A ladder of bounds on the lowest ¹A₁g, ³Eu and ¹Eu levels of HeH₄⁴⁺ (centred square, R = 2 bohr)

Two electrons move in the continuum around fixed nuclei: H(1), H(2), H(3) and H(4) go round a square, at a distance R from He at its centre, where R = 2. In atomic units Ĥ = h₁ + h₂ + 1/r₁₂, with h = −∇²/2 − 2/r_He − 1/r_H(1) − 1/r_H(2) − 1/r_H(3) − 1/r_H(4). Energies omit the nuclear repulsion, 4·2/2 + 4·1/2.828 + 2·1/4 ≈ 5.914. The point group is D4h, with He at (0, 0, 0) and H(1) at (2.00, 0, 0) and the others placed by symmetry. In each of the sectors ¹A₁g (totally symmetric), ³Eu (transforming like x) and ¹Eu, the levels are E₀ ≤ E₁ ≤ …, with each multiplet counted once. Enclose E₀.

Bounds are rounded outwards (lower ones and ρ down, upper ones up). Percentage gaps come from the printed numbers.

The simplest bound unites the centres. With the hydrogen-like g_A = −∇²/2 − 6/r_A, h = (1/3)g_He + (1/6)g_H(1) + (1/6)g_H(2) + (1/6)g_H(3) + (1/6)g_H(4), so dropping the repulsion and filling each g's shells gives at least −36 for singlets (1s²) and −22.5 for triplets (1s 2s). The states of h below −0.84 are counted by the eigenvalues above 1 of its Birman–Schwinger kernel. Expanding that in 1925 Sturmians, with a bound on the rest, shows that eigenvalue number 29 is at most 0.986, so there are only 28: 5×a₁g + 5×eu + 3×a₂u + 2×b₁g + 2×b₂g + 2×eg + b₂u + b₁u. Gaussian orbitals |i⟩ approximate those, and a₂u + 2×a₁g + eu + b₂g + eg more allow for correlation. Bounds on their residuals prove h ≥ Σ eᵢ|i⟩⟨i| − 0.84(1 − P), where P projects on all 36. These are the main ones used below, with their radius about the centre of charge, their mean inverse distance from each kind of centre (which shows where they sit) and their e:

orbital | √⟨r²⟩ | ⟨1/r_He⟩ | ⟨1/r_H(1)⟩ | e
1a₁g | 0.867 | 2.00 | 0.50 | −4.008
1eu | 1.91 | 0.64 | 0.56 | −2.512
2a₁g | 2.16 | 0.78 | 0.54 | −2.317
3a₁g | 2.6 | 0.48 | 0.38 | −1.496
2eu | 3.0 | 0.52 | 0.41 | −1.409
3eu | 3.2 | 0.36 | 0.40 | −1.258
4a₁g | 3.8 | 0.44 | 0.31 | −1.240
4eu | 3.7 | 0.32 | 0.30 | −1.022

¹A₁g has 7·8/2 (a₁g⊗a₁g) + 6·7/2 (eu⊗eu) + 4·5/2 (a₂u⊗a₂u) + 2·3/2 (b₁g⊗b₁g) + 3·4/2 (b₂g⊗b₂g) + 3·4/2 (eg⊗eg) + 1·2/2 (b₂u⊗b₂u) + 1·2/2 (b₁u⊗b₁u) = 76 configurations. ³Eu has 7·6 (a₁g⊗eu) + 6·2 (eu⊗b₁g) + 6·3 (eu⊗b₂g) + 4·3 (a₂u⊗eg) + 3·1 (eg⊗b₂u) + 3·1 (eg⊗b₁u) = 90 configurations. ¹Eu has 7·6 (a₁g⊗eu) + 6·2 (eu⊗b₁g) + 6·3 (eu⊗b₂g) + 4·3 (a₂u⊗eg) + 3·1 (eg⊗b₂u) + 3·1 (eg⊗b₁u) = 90 configurations. Without repulsion a configuration has its bare energy, the sum of its e. A state with an electron outside P is only known to lie above −4.008 − 0.84 = −4.848, a ceiling on every bound from these orbitals. Bazley's projection restores part of the repulsion: by Cauchy–Schwarz, 1/r₁₂ is at least the operator that is (Q r₁₂ Q)⁻¹ on a set Q of configurations and 0 elsewhere, so that replacement lowers every level.

Alone in Q, a configuration is lifted by 1/⟨r₁₂⟩, which is less than its true ⟨1/r₁₂⟩, while the others stay at their bare energies. The lowest few are:

sector | configuration | bare | ⟨r₁₂⟩ | bare + 1/⟨r₁₂⟩ | ⟨1/r₁₂⟩
¹A₁g | (1a₁g)² | −4.008 − 4.008 = −8.016 | 1.097 | −7.10 | 1.25
¹A₁g | 1a₁g 2a₁g | −4.008 − 2.317 = −6.325 | 2.125 | −5.85 | 0.697
¹A₁g | 1a₁g 3a₁g | −4.008 − 1.496 = −5.504 | 2.587 | −5.12 | 0.468
¹A₁g | 1a₁g 4a₁g | −4.008 − 1.240 = −5.248 | 3.693 | −4.98 | 0.391
³Eu | 1a₁g 1eu | −4.008 − 2.512 = −6.520 | 2.074 | −6.04 | 0.556
³Eu | 1a₁g 2eu | −4.008 − 1.409 = −5.417 | 2.857 | −5.07 | 0.450
³Eu | 1a₁g 3eu | −4.008 − 1.258 = −5.266 | 3.149 | −4.95 | 0.360
³Eu | 1a₁g 4eu | −4.008 − 1.022 = −5.030 | 3.566 | −4.75 | 0.318
¹Eu | 1a₁g 1eu | −4.008 − 2.512 = −6.520 | 1.849 | −5.98 | 0.679
¹Eu | 1a₁g 2eu | −4.008 − 1.409 = −5.417 | 2.790 | −5.06 | 0.534
¹Eu | 1a₁g 3eu | −4.008 − 1.258 = −5.266 | 3.147 | −4.95 | 0.364
¹Eu | 1a₁g 4eu | −4.008 − 1.022 = −5.030 | 3.565 | −4.75 | 0.321

With Q made of all configurations of the lowest orbitals (17 s in all), each sector's first two levels are bounded as follows:

orbitals | size of Q in ¹A₁g | E₀ ≥ | E₁ ≥ | size of Q in ³Eu | E₀ ≥ | E₁ ≥ | size of Q in ¹Eu | E₀ ≥ | E₁ ≥
1 | 1 | −7.105 | −6.325 | 0 | −6.520 | −5.417 | 0 | −6.520 | −5.417
3 | 2 | −7.097 | −6.325 | 1 | −6.038 | −5.417 | 1 | −5.980 | −5.417
4 | 4 | −7.060 | −5.785 | 2 | −6.030 | −5.417 | 2 | −5.979 | −5.417
5 | 5 | −7.057 | −5.784 | 2 | −6.030 | −5.417 | 2 | −5.979 | −5.417
7 | 7 | −7.057 | −5.784 | 4 | −6.028 | −5.417 | 4 | −5.972 | −5.417
12 | 13 | −7.048 | −5.782 | 11 | −6.012 | −5.266 | 11 | −5.948 | −5.266
17 | 23 | −7.039 | −5.760 | 21 | −6.011 | −5.050 | 21 | −5.947 | −5.030
28 | 47 | −7.035 | −5.759 | 55 | −6.007 | −5.039 | 55 | −5.940 | −5.011
31 | 64 | −6.998 | −5.717 | 67 | −6.005 | −5.037 | 67 | −5.940 | −5.010
36 | 76 | −6.989 | −5.714 | 90 | −6.001 | −5.029 | 90 | −5.932 | −5.000

For a normalized ψ of K symmetrized correlated Gaussians, λ = ⟨Ĥ⟩ is an upper bound and r = (Ĥ − λ)ψ is the residual. If λ < ρ ≤ E₁, then (Ĥ − E₀)(Ĥ − ρ) ≥ 0, which gives Temple's E₀ ≥ λ − ‖r‖²/(ρ − λ). Even with half its kinetic energy, h is certified to stay above −6.8. So with T the electrons' kinetic energy and any s > 0, Ĥ + c ≥ (T + s)/2 for c = 13.6 + s/2. Dividing the product by Ĥ + c discounts the residual's short wavelengths, and gives the weighted bound E₀ ≥ λ − μ(ρ + c)/(ρ − λ) for a certified μ ≥ 2⟨r|(T + s)⁻¹|r⟩. Both norms are rounded up far enough to cover the rounding of λ.

¹A₁g has ρ = −5.714, s = 2 and c = 14.6:

K | λ | ‖r‖² | μ | Temple's bound | weighted bound | seconds
2 | −6.819 | 6.57 | 0.194 | −12.77 | −8.380 | 0.07
4 | −6.880 | 4.42 | 0.0737 | −10.68 | −7.442 | 0.2
8 | −6.906 | 3.32 | 0.0211 | −9.70 | −7.064 | 0.4
16 | −6.9133 | 1.43 | 0.00307 | −8.11 | −6.9361 | 1.0
32 | −6.91443 | 0.609 | 0.000332 | −7.422 | −6.91689 | 3.2
64 | −6.914547 | 0.201 | 2.78×10⁻⁵ | −7.082 | −6.914753 | 12
128 | −6.9145556 | 0.0902 | 2.44×10⁻⁶ | −6.9897 | −6.9145737 | 48

In the last row ρ − λ = 1.2005556, so the weighted bound subtracts 2.44×10⁻⁶·8.886/1.2005556 ≤ 0.0000181.

³Eu has ρ = −5.029, s = 5 and c = 16.1:

K | λ | ‖r‖² | μ | Temple's bound | weighted bound | seconds
4 | −5.946 | 3.35 | 0.0525 | −9.60 | −6.580 | 0.1
8 | −5.973 | 2.15 | 0.0173 | −8.26 | −6.176 | 0.3
16 | −5.9816 | 1.12 | 0.00466 | −7.16 | −6.0358 | 0.6
32 | −5.98384 | 0.607 | 0.000834 | −6.620 | −5.99351 | 1.9
64 | −5.98420 | 0.239 | 0.000103 | −6.235 | −5.98540 | 6.4
128 | −5.984252 | 0.0996 | 1.37×10⁻⁵ | −6.089 | −5.984411 | 24
256 | −5.9842568 | 0.0430 | 2.30×10⁻⁶ | −6.0293 | −5.9842835 | 92

In the last row ρ − λ = 0.9552568, so the weighted bound subtracts 2.30×10⁻⁶·11.071/0.9552568 ≤ 0.0000267.

¹Eu has ρ = −5, s = 5 and c = 16.1:

K | λ | ‖r‖² | μ | Temple's bound | weighted bound | seconds
4 | −5.866 | 3.65 | 0.0563 | −10.09 | −6.588 | 0.1
8 | −5.887 | 2.43 | 0.0201 | −8.63 | −6.139 | 0.2
16 | −5.8997 | 1.18 | 0.00527 | −7.22 | −5.9648 | 0.5
32 | −5.9021 | 0.609 | 0.00104 | −6.578 | −5.9149 | 1.7
64 | −5.90263 | 0.262 | 0.000125 | −6.193 | −5.90417 | 6.0
128 | −5.902684 | 0.123 | 1.73×10⁻⁵ | −6.039 | −5.902897 | 22
256 | −5.9026907 | 0.0500 | 2.37×10⁻⁶ | −5.9581 | −5.9027199 | 90

In the last row ρ − λ = 0.9026907, so the weighted bound subtracts 2.37×10⁻⁶·11.1/0.9026907 ≤ 0.0000292.

Here are the lower bounds together. In brackets is each one's gap to the best upper bound, relative to the ionization energy (the ion's ground energy, from a separate trial function, less this level's upper bound: −4.005 + 6.914 = 2.909 for ¹A₁g, −4.005 + 5.984 = 1.979 for ³Eu, −4.005 + 5.902 = 1.897 for ¹Eu).

method | ¹A₁g | ³Eu | ¹Eu
united centres | −36 (1000%) | −22.5 (835%) | −36 (1587%)
bare | −8.016 (38%) | −6.520 (27%) | −6.520 (33%)
Bazley, one configuration | −7.105 (6.5%) | −6.038 (2.7%) | −5.980 (4.1%)
Bazley, 36 orbitals | −6.989 (2.6%) | −6.001 (0.85%) | −5.932 (1.5%)
Temple | −6.9897 (2.6%) | −6.0293 (2.3%) | −5.9581 (2.9%)
weighted | −6.9145737 (0.00062%) | −5.9842835 (0.0013%) | −5.9027199 (0.0015%)
E₀ ∈ | [−6.9145737, −6.9145556] | [−5.9842835, −5.9842568] | [−5.9027199, −5.9026907]

³Eu − ¹A₁g is in [0.9302721, 0.9303169], and the first row whose bound on ³Eu proves that order is "bare". ¹Eu − ¹A₁g is in [1.0118357, 1.0118830], and the first row whose bound on ¹Eu proves that order is "bare". Adding at least 5.914 for the centres puts ¹A₁g above −1.001, at least 1.846 above separated ground-state He + H⁺ + H⁺ + H⁺ + H⁺ (at most −(2 − 5/16)² ≤ −2.847, by a screened 1s² trial function). Adding at least 5.914 for the centres puts ³Eu above −0.071, at least 2.429 above separated ground-state He⁺ + H + H⁺ + H⁺ + H⁺ (−2 − 1/2 = −2.5). The lowest triplet is ³Eu, as the same methods give ³A₁g ≥ −5.842, ³B₁g ≥ −5.635, ³A₂u ≥ −5.569 and at least −5.214 in every other sector. The last trial functions have these means, which are not bounds (Σ runs over the electrons, and equivalent centres are averaged):

state | kinetic energy | r₁₂ | 1/r₁₂ | Σ1/r_He | Σ1/r_H(1)
¹A₁g | 2.961 | 1.40 | 0.953 | 3.383 | 1.016
³Eu | 2.755 | 2.26 | 0.504 | 2.507 | 1.057
¹Eu | 2.862 | 2.15 | 0.554 | 2.554 | 1.053